Ising asymmetric ladder, with J₁, J₂, J₃, J₄, J₅, J₆ and h

Each cell of an infinite asymmetric ladder has spins a and b, each ±1. A prime marks a spin of the previous cell, and a double prime one of the cell before that. The energy is the sum over cells of w = J₁ab + J₂aa′ + J₃bb′ + J₄ba′ + J₅aba′b′ + J₆bb″ − h(a + b). Bound the least energy per cell, E₀, over all sequences, for (J₁, J₂, J₃, J₄, J₅, J₆, h) = (−4, 6, −4, 2, 1, 2, 1), (2, −5, −1, −4, 3, 4, 3) and (2, 1, −1, 1, 1, 2, 6).

Write a cell (a, b) as U = ++, X = +−, Y = −+ or D = −−. A sequence is a walk v → v′ on 16 states, the last two cells, and w(x) is the cost of appending x. For any function u, u(v′) − u(v) telescopes, so E₀ ≥ min [w + u(v′) − u(v)] over all steps. Any cycle's mean cost is an upper bound, and the best u reaches the minimum mean cycle.

For (−4, 6, −4, 2, 1, 2, 1), no step is cheaper than appending U to XY, so E₀ ≥ −4 − 6 − 4 − 2 − 1 − 2 − 2 = −21. Let fₖ(v) = min [w + fₖ₋₁(v′)], with f₀ = 0, be the least cost of k steps from v.

v | w(U) | w(X) | w(Y) | w(D) | f₁ | f₂ | f₃ | f₄ | f₅
UU | 1 | 9 | −3 | −7 | −7 | −20 | −27 | −40 | −47
UX | 7 | 3 | 7 | −17 | −17 | −28 | −35 | −52 | −59
UY | −17 | 3 | 7 | 7 | −17 | −24 | −37 | −44 | −57
UD | −7 | −7 | 13 | 1 | −7 | −20 | −31 | −38 | −55
XU | −3 | 13 | −7 | −3 | −7 | −24 | −31 | −44 | −51
XX | 3 | 7 | 3 | −13 | −13 | −24 | −31 | −48 | −55
XY | −21 | 7 | 3 | 11 | −21 | −28 | −41 | −48 | −61
XD | −11 | −3 | 9 | 5 | −11 | −18 | −35 | −42 | −55
YU | 1 | 9 | −3 | −7 | −7 | −20 | −27 | −40 | −47
YX | 7 | 3 | 7 | −17 | −17 | −28 | −35 | −52 | −59
YY | −17 | 3 | 7 | 7 | −17 | −24 | −37 | −44 | −57
YD | −7 | −7 | 13 | 1 | −7 | −20 | −31 | −38 | −55
DU | −3 | 13 | −7 | −3 | −7 | −24 | −31 | −44 | −51
DX | 3 | 7 | 3 | −13 | −13 | −24 | −31 | −48 | −55
DY | −21 | 7 | 3 | 11 | −21 | −28 | −41 | −48 | −61
DD | −11 | −3 | 9 | 5 | −11 | −18 | −35 | −42 | −55

Cutting the walk into free pieces of k steps gives E₀ ≥ min fₖ/k = −21, −14, −41/3, −13, −61/5. Karp's algorithm finds the cycle (UYUDXD), which gives E₀ ≤ −31/3, leaving gaps of 48%, 16%, 15%, 12%, 8.4%. Gaps are relative to the full range of the energy per cell, from the minimum to the maximum mean cycle, 67/3. Take u = min [fₖ + (31/3)k] over k = 0 to 5. Then no excess Δ = w + u(v′) − u(v) + 31/3 is negative:

v | u | Δ(U) | Δ(X) | Δ(Y) | Δ(D)
UU | 0 | 34/3 | 26/3 | 2/3 | 0
UX | −32/3 | 74/3 | 52/3 | 52/3 | 0
UY | −20/3 | 0 | 28/3 | 52/3 | 62/3
UD | −10/3 | 10/3 | 0 | 16 | 32/3
XU | −10/3 | 32/3 | 16 | 0 | 22/3
XX | −20/3 | 50/3 | 52/3 | 28/3 | 0
XY | −32/3 | 0 | 52/3 | 52/3 | 86/3
XD | −4 | 0 | 14/3 | 38/3 | 46/3
YU | 0 | 34/3 | 26/3 | 2/3 | 0
YX | −32/3 | 74/3 | 52/3 | 52/3 | 0
YY | −20/3 | 0 | 28/3 | 52/3 | 62/3
YD | −10/3 | 10/3 | 0 | 16 | 32/3
DU | −10/3 | 32/3 | 16 | 0 | 22/3
DX | −20/3 | 50/3 | 52/3 | 28/3 | 0
DY | −32/3 | 0 | 52/3 | 52/3 | 86/3
DD | −4 | 0 | 14/3 | 38/3 | 46/3

Δ vanishes along XD → DU → UY → YU → UD → DX → XD, which repeats (UYUDXD), so E₀ = (J₁ − 3J₂ + J₃ − J₄ − J₅ − J₆)/3 = −31/3. No other cycle ties. A cheapest fault, …(UYUDXD) UYUYUDXD (UYUDXD)…, pays 2/3 on YU → UY. Now vary J₄ alone. As E₀ is concave, certificates at the crossings and limits (not shown) prove the whole table.

a ground state | E₀ | range
(UYDX) | J₄ − 3 | J₄ ≤ −7
(UY) | −10 | −7 ≤ J₄ ≤ 1
(UYUDXD) | (−29 − J₄)/3 | 1 ≤ J₄ ≤ 7
(UYUD) | (−17 − J₄)/2 | 7 ≤ J₄ ≤ 11
(UD) | −3 − J₄ | J₄ ≥ 11

For (2, −5, −1, −4, 3, 4, 3), no step is cheaper than appending U to XX, so E₀ ≥ 2 − 5 + 1 − 4 − 3 − 4 − 6 = −19.

v | w(U) | w(X) | w(Y) | w(D) | f₁ | f₂ | f₃ | f₄
UU | −7 | −9 | −1 | 17 | −9 | −20 | −35 | −48
UX | −11 | −5 | 7 | 9 | −11 | −26 | −39 | −48
UY | 5 | −1 | 3 | −7 | −7 | −16 | −35 | −50
UD | 13 | −9 | −1 | −3 | −9 | −28 | −43 | −52
XU | −15 | −1 | −9 | 25 | −15 | −24 | −35 | −50
XX | −19 | 3 | −1 | 17 | −19 | −34 | −43 | −54
XY | −3 | 7 | −5 | 1 | −5 | −12 | −27 | −42
XD | 5 | −1 | −9 | 5 | −9 | −20 | −35 | −44
YU | −7 | −9 | −1 | 17 | −9 | −20 | −35 | −48
YX | −11 | −5 | 7 | 9 | −11 | −26 | −39 | −48
YY | 5 | −1 | 3 | −7 | −7 | −16 | −35 | −50
YD | 13 | −9 | −1 | −3 | −9 | −28 | −43 | −52
DU | −15 | −1 | −9 | 25 | −15 | −24 | −35 | −50
DX | −19 | 3 | −1 | 17 | −19 | −34 | −43 | −54
DY | −3 | 7 | −5 | 1 | −5 | −12 | −27 | −42
DD | 5 | −1 | −9 | 5 | −9 | −20 | −35 | −44

So E₀ ≥ min fₖ/k = −19, −17, −43/3, −27/2. Karp's algorithm finds the cycle (UUXX), which gives E₀ ≤ −12, leaving gaps of 23%, 16%, 7.5%, 4.8%. Gaps are relative to the full range, 31. Take u = min [fₖ + 12k] over k = 0 to 4. Then no excess Δ = w + u(v′) − u(v) + 12 is negative:

v | u | Δ(U) | Δ(X) | Δ(Y) | Δ(D)
UU | 0 | 5 | 0 | 9 | 22
UX | −3 | 1 | 0 | 22 | 24
UY | −2 | 19 | 10 | 15 | 0
UD | −7 | 29 | 0 | 18 | 16
XU | −3 | 0 | 11 | 4 | 33
XX | −10 | 0 | 15 | 21 | 39
XY | 0 | 9 | 16 | 5 | 6
XD | 0 | 14 | 1 | 3 | 17
YU | 0 | 5 | 0 | 9 | 22
YX | −3 | 1 | 0 | 22 | 24
YY | −2 | 19 | 10 | 15 | 0
YD | −7 | 29 | 0 | 18 | 16
DU | −3 | 0 | 11 | 4 | 33
DX | −10 | 0 | 15 | 21 | 39
DY | 0 | 9 | 16 | 5 | 6
DD | 0 | 14 | 1 | 3 | 17

Δ vanishes along XX → XU → UU → UX → XX, which repeats (UUXX), so E₀ = J₂ − J₆ − h = −12. No other cycle ties. A cheapest fault, …(UUXX) UUXUUXX (UUXX)…, pays 1 on UX → XU. Now vary h ≥ 0 alone.

a ground state | E₀ | range
(UYDX) | −11 | 0 ≤ h ≤ 2
(UUXX) | −9 − h | 2 ≤ h ≤ 4
(UUX) | (−23 − 4h)/3 | 4 ≤ h ≤ 10
(U) | −1 − 2h | h ≥ 10

For (2, 1, −1, 1, 1, 2, 6), no step is cheaper than appending U to XY, so E₀ ≥ 2 − 1 − 1 − 1 − 1 − 2 − 12 = −16.

v | w(U) | w(X) | w(Y) | w(D) | f₁ | f₂ | f₃ | f₄
UU | −6 | −4 | −2 | 12 | −6 | −14 | −20 | −28
UX | −6 | −4 | 2 | 8 | −6 | −16 | −24 | −32
UY | −12 | −2 | 0 | 14 | −12 | −18 | −26 | −32
UD | −8 | −6 | 0 | 14 | −8 | −18 | −26 | −34
XU | −10 | 0 | −6 | 16 | −10 | −18 | −24 | −32
XX | −10 | 0 | −2 | 12 | −10 | −20 | −28 | −34
XY | −16 | 2 | −4 | 18 | −16 | −22 | −30 | −36
XD | −12 | −2 | −4 | 18 | −12 | −22 | −30 | −36
YU | −6 | −4 | −2 | 12 | −6 | −14 | −20 | −28
YX | −6 | −4 | 2 | 8 | −6 | −16 | −24 | −32
YY | −12 | −2 | 0 | 14 | −12 | −18 | −26 | −32
YD | −8 | −6 | 0 | 14 | −8 | −18 | −26 | −34
DU | −10 | 0 | −6 | 16 | −10 | −18 | −24 | −32
DX | −10 | 0 | −2 | 12 | −10 | −20 | −28 | −34
DY | −16 | 2 | −4 | 18 | −16 | −22 | −30 | −36
DD | −12 | −2 | −4 | 18 | −12 | −22 | −30 | −36

So E₀ ≥ min fₖ/k = −16, −11, −10, −9. Karp's algorithm finds the cycle (UXXUY), which gives E₀ ≤ −36/5, leaving gaps of 35%, 15%, 11%, 7.1%. Gaps are relative to the full range, 126/5. Take u = min [fₖ + (36/5)k] over k = 0 to 4. Then no excess Δ = w + u(v′) − u(v) + 36/5 is negative:

v | u | Δ(U) | Δ(X) | Δ(Y) | Δ(D)
UU | 0 | 6/5 | 0 | 2/5 | 14
UX | −16/5 | 4/5 | 0 | 18/5 | 10
UY | −24/5 | 0 | 34/5 | 36/5 | 104/5
UD | −26/5 | 4/5 | 0 | 18/5 | 18
XU | −18/5 | 4/5 | 38/5 | 0 | 108/5
XX | −32/5 | 0 | 36/5 | 14/5 | 86/5
XY | −44/5 | 0 | 74/5 | 36/5 | 144/5
XD | −42/5 | 0 | 36/5 | 14/5 | 126/5
YU | 0 | 6/5 | 0 | 2/5 | 14
YX | −16/5 | 4/5 | 0 | 18/5 | 10
YY | −24/5 | 0 | 34/5 | 36/5 | 104/5
YD | −26/5 | 4/5 | 0 | 18/5 | 18
DU | −18/5 | 4/5 | 38/5 | 0 | 108/5
DX | −32/5 | 0 | 36/5 | 14/5 | 86/5
DY | −44/5 | 0 | 74/5 | 36/5 | 144/5
DD | −42/5 | 0 | 36/5 | 14/5 | 126/5

Δ vanishes along UY → YU → UX → XX → XU → UY, which repeats (UXXUY), so E₀ = (J₂ + J₃ − J₁ − J₄ − 3J₅ − 3J₆ − 4h)/5 = −36/5. No other cycle ties. A cheapest fault, …(UXXUY) UY (UXXUY)…, pays 2/5 on YU → UY. Now vary h ≥ 0 alone.

a ground state | E₀ | range
(UXDY) | −4 | 0 ≤ h ≤ 1
(UXXY) | (−7 − h)/2 | 1 ≤ h ≤ 11/3
(UXXUY) | (−12 − 4h)/5 | 11/3 ≤ h ≤ 7
(U) | 6 − 2h | h ≥ 7